Temple and Schur bounds for Fe₄ as a triangle with a dangling site

All 4 sites are Fe³⁺ (s = 5/2). H = Σ J Sᵢ·Sⱼ over 4 bonds (model values, cm⁻¹):
J = 30 on 3–4
J = 25 on 1–2, 2–3
J = 22 on 1–3
Bound E(S), the lowest energy of total spin S, and find the ground state's spin.

Bounds are rounded outwards (lower ones down, upper ones up), and the squared elements w and the terms of Schur's sum are rounded up. Errors and differences come from the printed numbers.

With S(…) summing spins, H is H₀ = 25 S₁·S₂ + 25 S(1,2,4)·S₃ plus V = −3 S₁·S₃ + 5 S₃·S₄. If S(1,2) and S(1,2,4) have spins a and b, H₀ has Kambe's levels ε = 12.5 a(a+1) − 12.5 b(b+1) + 12.5 S(S+1) − 328.125. Piece by piece,
  −3 S₁·S₃ ≥ −3×(5/2)×(5/2) = −18.75
  5 S₃·S₄ ≥ −5×(5/2)×(5/2 + 1) = −43.75
So V ≥ −18.75 − 43.75 = −62.5.

By Weyl, a sector's nth level is at least its nth ε − 62.5; ρ is this bound for n = 2. Its first Kambe state has ⟨H⟩ = η ≥ E, where each bond of V adds J × projection factors × the dot product of the groups it joins. V's squared elements w to other states follow from 6j symbols, and only nonzero ones are listed. Temple gives E ≥ η − Σw/(ρ − η) if η < ρ. The Schur complement gives E ≥ L if L < ρ and Σ w/(ε − 62.5 − L) ≤ η − L.

S = 2, 21 multiplets: (a, b) = (2, 9/2) at ε = −487.5, (1, 7/2) at −425, (3, 9/2) at −412.5, (2, 7/2) at −375, …
  η = −487.5 − 3×(2/9)×(−55/4) + 5×(5/9)×(−55/4) = −18595/36, between −516.5278 and −516.5277, and ρ = −487.5.
  To (1, 7/2) at −425: w = 3²×40/9 = 40
  To (3, 9/2) at −412.5: w = 3²×1375/336 < 36.831
  To (2, 7/2) at −375: w = (−3 − 2×5)²×125/324 < 65.201
  To (3, 7/2) at −300: w = 3²×5/84 < 0.53572
  Temple: E ≥ −516.5278 − 142.56772/29.0277 ≥ −521.44.
  Schur: L = −519.42 works, as 40/31.92 + 36.831/44.42 + 65.201/81.92 + 0.53572/156.92 ≤ 1.2532 + 0.8292 + 0.796 + 0.0035 = 2.8819 ≤ 2.8922.

S = 1, 15 multiplets: (a, b) = (1, 7/2) at ε = −475, (2, 7/2) at −425, (0, 5/2) at −412.5, (1, 5/2) at −387.5, …
  η = −475 − 3×(1/7)×(−45/4) + 5×(5/7)×(−45/4) = −7145/14, between −510.35715 and −510.35714, and ρ = −487.5.
  To (2, 7/2) at −425: w = 3²×450/49 < 82.6531
  To (0, 5/2) at −412.5: w = 3²×25/9 = 25
  To (1, 5/2) at −387.5: w = (−3 − 2×5)²×25/147 < 28.7415
  To (2, 5/2) at −337.5: w = 3²×80/441 < 1.63266
  Temple: E ≥ −510.35715 − 138.02726/22.85714 ≥ −516.40.
  Schur: L = −514.51 works, as 82.6531/27.01 + 25/39.51 + 28.7415/64.51 + 1.63266/114.51 ≤ 3.0601 + 0.63276 + 0.44554 + 0.01426 = 4.15266 ≤ 4.15285.

S = 3, 24 multiplets: (a, b) = (3, 11/2) at ε = −475, (2, 9/2) at −412.5, (4, 11/2) at −375, (1, 7/2) at −350, …
  η = −475 − 3×(3/11)×(−65/4) + 5×(5/11)×(−65/4) = −5485/11, between −498.637 and −498.636, and ρ = −475.
  To (2, 9/2) at −412.5: w = 3²×729/154 < 42.61
  To (4, 11/2) at −375: w = 3²×8125/4356 < 16.79
  To (3, 9/2) at −337.5: w = (−3 − 2×5)²×135/242 < 94.28
  To (4, 9/2) at −237.5: w = 3²×50/2541 < 0.1771
  Temple: E ≥ −498.637 − 153.8571/23.636 ≥ −505.15.
  Schur: L = −501.45 works, as 42.61/26.45 + 16.79/63.95 + 94.28/101.45 + 0.1771/201.45 ≤ 1.611 + 0.263 + 0.93 + 0.001 = 2.805 ≤ 2.813.

Diagonalization certifies −518.30012 ≤ E(2) ≤ −518.30011. Errors from that upper end, relative to η − E ≈ −516.5277 + 518.30011 = 1.77241, with Schur and Ritz keeping the lowest Kambe states exactly:
  Weyl: ≥ −550 (1789%)
  Temple: ≥ −521.44 (177%)
  1 state: ≥ −519.42 (63%), ≤ −516.5277 (100%)
  2 states: ≥ −518.97 (38%), ≤ −517.16 (64%)
  3 states: ≥ −518.64 (19%), ≤ −517.58 (41%)
  5 states: ≥ −518.3064 (0.35%), ≤ −518.277 (1.3%)
  9 states: ≥ −518.30013 (<0.01%), ≤ −518.30007 (<0.01%)
Second-order perturbation theory, −516.5277 − 40/62.5 − 36.831/75 − 65.201/112.5 − 0.53572/187.5 ≈ −518.241, is too high by 3.3% of η − E.

For other spins Weyl gives E(0) ≥ −500 from (0, 5/2), E(4) ≥ −500 from (4, 13/2), E(5) ≥ −437.5 from (5, 15/2), and no less for the rest. So S = 2 is lowest, by between −514.51 + 518.30011 = 3.79011 and −510.35714 + 518.30012 = 7.94298 cm⁻¹.